A relativistic kinetic energy with a linear-plus-cubic potential on the line

(a) A particle on the line has H = √(p² + M²) + V with M = 2 and V = |x|³/2 + |x| (ħ = c = 1). Enclose its lowest energy E₀ among odd states.
(b) As in (a), with V = |x|³/2 + 2|x|.
(c) As in (a), with V = |x|³/2 + 4|x|.

Bounds are rounded outwards (lower ones down, upper ones up), and Kato's constant is rounded down. Gaps and percentages come from the rounded numbers as printed.

(a) Writing ψ = xf(|x|) makes f a radial function in 3 dimensions, on which |p| acts as it does there. As e^(−t|p|) preserves positivity, Barta's |p| ≥ (|p|φ)/φ holds for φ > 0. On the Poisson kernel b(b² + x²)^(−2), and on its integral over b, |p| acts as −∂/∂b. Take x > 0, since all terms are even. By Cauchy–Schwarz, √(p² + M²) ≥ k|p| + M√(1 − k²) for 0 ≤ k ≤ 1.

Kato's inequality has the constant 2/π > 5/8 here, so |p| ≥ (5/8)/x. With k = 3/5 and U = V + (3/5)((5/8)/x),
  x(U − 5/4) = x⁴/2 + x² − 5x/4 + 3/8 = (x − 1/2)²(x²/2 + x/2 + 11/8) + 1/32 ≥ 0
so E₀ ≥ 5/4 + 8/5 = 57/20 = 2.85.

φ = (1/4 + x²)^(−1) gives |p| ≥ 1/(1/4 + x²). With k = 3/5 and U = V + (3/5)(1/(1/4 + x²)),
  (4x² + 1)(U − 5/3) = 2x⁵ + 9x³/2 − 20x²/3 + x + 11/15 = (x − 2/3)²(2x³ + 8x²/3 + 43x/6 + 33/20) + 29x²/540 + 2x/135 ≥ 0
so E₀ ≥ 5/3 + 8/5 = 49/15 > 3.26.

φ = (81/100 + x²)^(−2) gives |p| ≥ (27/10 − 10x²/9)/(81/100 + x²). With k = 3/5 and U = V + (3/5)((27/10 − 10x²/9)/(81/100 + x²)),
  (100x² + 81)(U − 443/240) = 50x⁵ + 281x³/2 − 1005x²/4 + 81x + 999/80 = (x − 3/4)²(50x³ + 75x² + 1799x/8 + 1281/128) + (4335/128)(x − 9/20)² ≥ 0
so E₀ ≥ 443/240 + 8/5 = 827/240 > 3.44.

Upper bound. The state f = e^(−a²x²/2) has ⟨H⟩ ≤ √(3a²/2 + 4) + 2/(√π·a³) + 2/(√π·a), by concavity of the root. That is least near a = 1.65, and a = 5/3 gives E₀ ≤ 7√6/6 + 54/(125√π) + 6/(5√π) < 3.78.

So 3.44 ≤ E₀ ≤ 3.78, a gap of 20% of the height above M + min V (1.72). Numerically (uncertified) E₀ ≈ 3.723. On the same scale the lower bounds 2.85, 3.26 and 3.44 miss it by 51%, 27% and 16%, and the upper by 3.3%.

(b) Kato's inequality has the constant 2/π > 5/8 here, so |p| ≥ (5/8)/x. With k = 3/5 and U = V + (3/5)((5/8)/x),
  x(U − 7/4) = x⁴/2 + 2x² − 7x/4 + 3/8 = (x − 1/2)²(x²/2 + x/2 + 3/8) + 2(x − 3/8)² ≥ 0
so E₀ ≥ 7/4 + 8/5 = 67/20 = 3.35.

φ = (1/4 + x²)^(−1) gives |p| ≥ 1/(1/4 + x²). With k = 3/5 and U = V + (3/5)(1/(1/4 + x²)),
  (4x² + 1)(U − 9/4) = 2x⁵ + 17x³/2 − 9x² + 2x + 3/20 = (x − 1/2)²(2x³ + 2x² + 10x + 1/2) + 1/40 ≥ 0
so E₀ ≥ 9/4 + 8/5 = 77/20 = 3.85.

φ = (16/25 + x²)^(−2) gives |p| ≥ (12/5 − 5x²/4)/(16/25 + x²). With k = 4/5 and U = V + (4/5)((12/5 − 5x²/4)/(16/25 + x²)),
  (25x² + 16)(U − 113/40) = 25x⁵/2 + 58x³ − 765x²/8 + 32x + 14/5 = x(x − 7/10)²(25x²/2 + 35x/2 + 611/8) + (109/40)(x − 1)² + 21x/800 + 3/40 ≥ 0
so E₀ ≥ 113/40 + 6/5 = 161/40 > 4.02.

Upper bound. The state f = e^(−a²x²/2) has ⟨H⟩ ≤ √(3a²/2 + 4) + 2/(√π·a³) + 4/(√π·a), by concavity of the root. That is least near a = 1.87, and a = 2 gives E₀ ≤ √10 + 1/(4√π) + 2/√π = 9/(4√π) + √10 < 4.44.

So 4.02 ≤ E₀ ≤ 4.44, a gap of 18% of the height above M + min V (2.34). Numerically (uncertified) E₀ ≈ 4.341. On the same scale the lower bounds 3.35, 3.85 and 4.02 miss it by 42%, 21% and 14%, and the upper by 4.2%.

(c) Kato's inequality has the constant 2/π > 5/8 here, so |p| ≥ (5/8)/x. With k = 3/5 and U = V + (3/5)((5/8)/x),
  x(U − 12/5) = x⁴/2 + 4x² − 12x/5 + 3/8 = (96/25)(x − 5/16)² + x⁴/2 + 4x²/25 ≥ 0
so E₀ ≥ 12/5 + 8/5 = 4.

φ = (4/25 + x²)^(−1) gives |p| ≥ (4/5)/(4/25 + x²). With k = 4/5 and U = V + (4/5)((4/5)/(4/25 + x²)),
  (25x² + 4)(U − 18/5) = 25x⁵/2 + 102x³ − 90x² + 16x + 8/5 = x(x − 9/20)²(25x²/2 + 45x/4 + 3507/32) + (1017/160)(x − 1/2)² + 2093x/12800 + 7/640 ≥ 0
so E₀ ≥ 18/5 + 6/5 = 24/5 = 4.8.

Upper bound. The state f = e^(−a²x²/2) has ⟨H⟩ ≤ √(3a²/2 + 4) + 2/(√π·a³) + 8/(√π·a), by concavity of the root. That is least near a = 2.28, and a = 5/2 gives E₀ ≤ √214/4 + 16/(125√π) + 16/(5√π) < 5.54.

So 4.80 ≤ E₀ ≤ 5.54, a gap of 22% of the height above M + min V (3.38). Numerically (uncertified) E₀ ≈ 5.378. On the same scale the lower bounds 4.00 and 4.80 miss it by 41% and 17%, and the upper by 4.8%.